An electron in a nanocrystal of tetrahedral symmetry with 10 facets

In nm, the crystal is cut out by x ≤ 4 and x + y + z ≤ 5, with their images under permutations of x, y and z and changes of two signs. Bound the lowest eigenvalue λ of the continuum −∇² with hard walls, and the confinement energy 38.1λ/m meV for an effective mass of m = 0.1 electron masses.

Bounds are rounded outwards (lower ones down, upper ones up). Gaps, percentages and energies in meV come from the printed bounds.

facet | copies | corners | area | distance from (0, 0, 0) | copies×area/distance
x = 4 | 6 | (4, 3, −4), (4, 4, −4), (4, 4, −3), (4, −3, 4), (4, −4, 4), (4, −4, 3) | 15 | 4 | 45/2
x + y + z = 5 | 4 | (4, 4, −3), (−3, 4, 4), (4, −3, 4) | 49√3/2 | 5√3/3 | 294/5

The volume is 120 + 490/3 = 850/3, and a ball of that volume has a lower level (Faber–Krahn), so λ ≥ 0.5945. A trial state that is constant on scaled copies of the surface gives λ ≤ π²Σ(area/distance)/(3×volume) ≈ π²×81.3000/(3×283.333), at most 0.9440.

The section at height z or −z has the area S = 46 − 2z² for 0 ≤ z ≤ 3 and 55 − 6z − z² for 3 ≤ z ≤ 4. By Faber–Krahn in the plane it costs at least V = (2.4048255…)²π/S, so the lowest level of −f″ + Vf is a lower bound. With each slab's least V, integrate −f″ + Vf = 0.585f downwards from f(4) = 0:

down to z | largest S | V ≥ | −f′/f
3.75 | 18.44 | 0.985 | 4.03
3.5 | 21.75 | 0.835 | 2.04
3.25 | 24.94 | 0.728 | 1.38
3 | 28.00 | 0.648 | 1.04
2.75 | 30.88 | 0.588 | 0.824
2.5 | 33.50 | 0.542 | 0.674
2.25 | 35.88 | 0.506 | 0.560
2 | 38.00 | 0.478 | 0.468
1.75 | 39.88 | 0.455 | 0.389
1.5 | 41.50 | 0.437 | 0.321
1.25 | 42.88 | 0.423 | 0.259
1 | 44.00 | 0.412 | 0.203
0.75 | 44.88 | 0.404 | 0.150
0.5 | 45.50 | 0.399 | 0.099
0.25 | 45.875 | 0.396 | 0.051
0 | 46.00 | 0.394 | 0.0026

With no node and f still growing at the middle, λ ≥ 0.585. Among states even under x ↔ y and x ↔ −y, Liu's Crouzeix–Raviart bound (12294 faces) puts the first two levels above 0.694 and 1.2. Given the second, Lehmann–Goerisch turns each Ritz upper bound into a lower one, here with polynomials on 90 tetrahedra:

degree | functions | lower | upper | gap/upper | time
2 | 92 | 0.720 | 0.788 | 8.6% | 20 ms
3 | 339 | 0.7608 | 0.7623 | 0.20% | 50 ms
4 | 840 | 0.76160 | 0.76184 | 0.032% | 0.1 s
6 | 2964 | 0.761745 | 0.761765 | 0.0026% | 0.6 s

With 0.761745 ≤ λ ≤ 0.761765, the energy is 290.224 to 290.233 meV, of which Faber–Krahn proves 78% and the slices 77%. The lowest level that is odd under x ↔ y lies in [1.4164, 1.4184], by the same method, so it is 249.41 to 250.19 meV higher.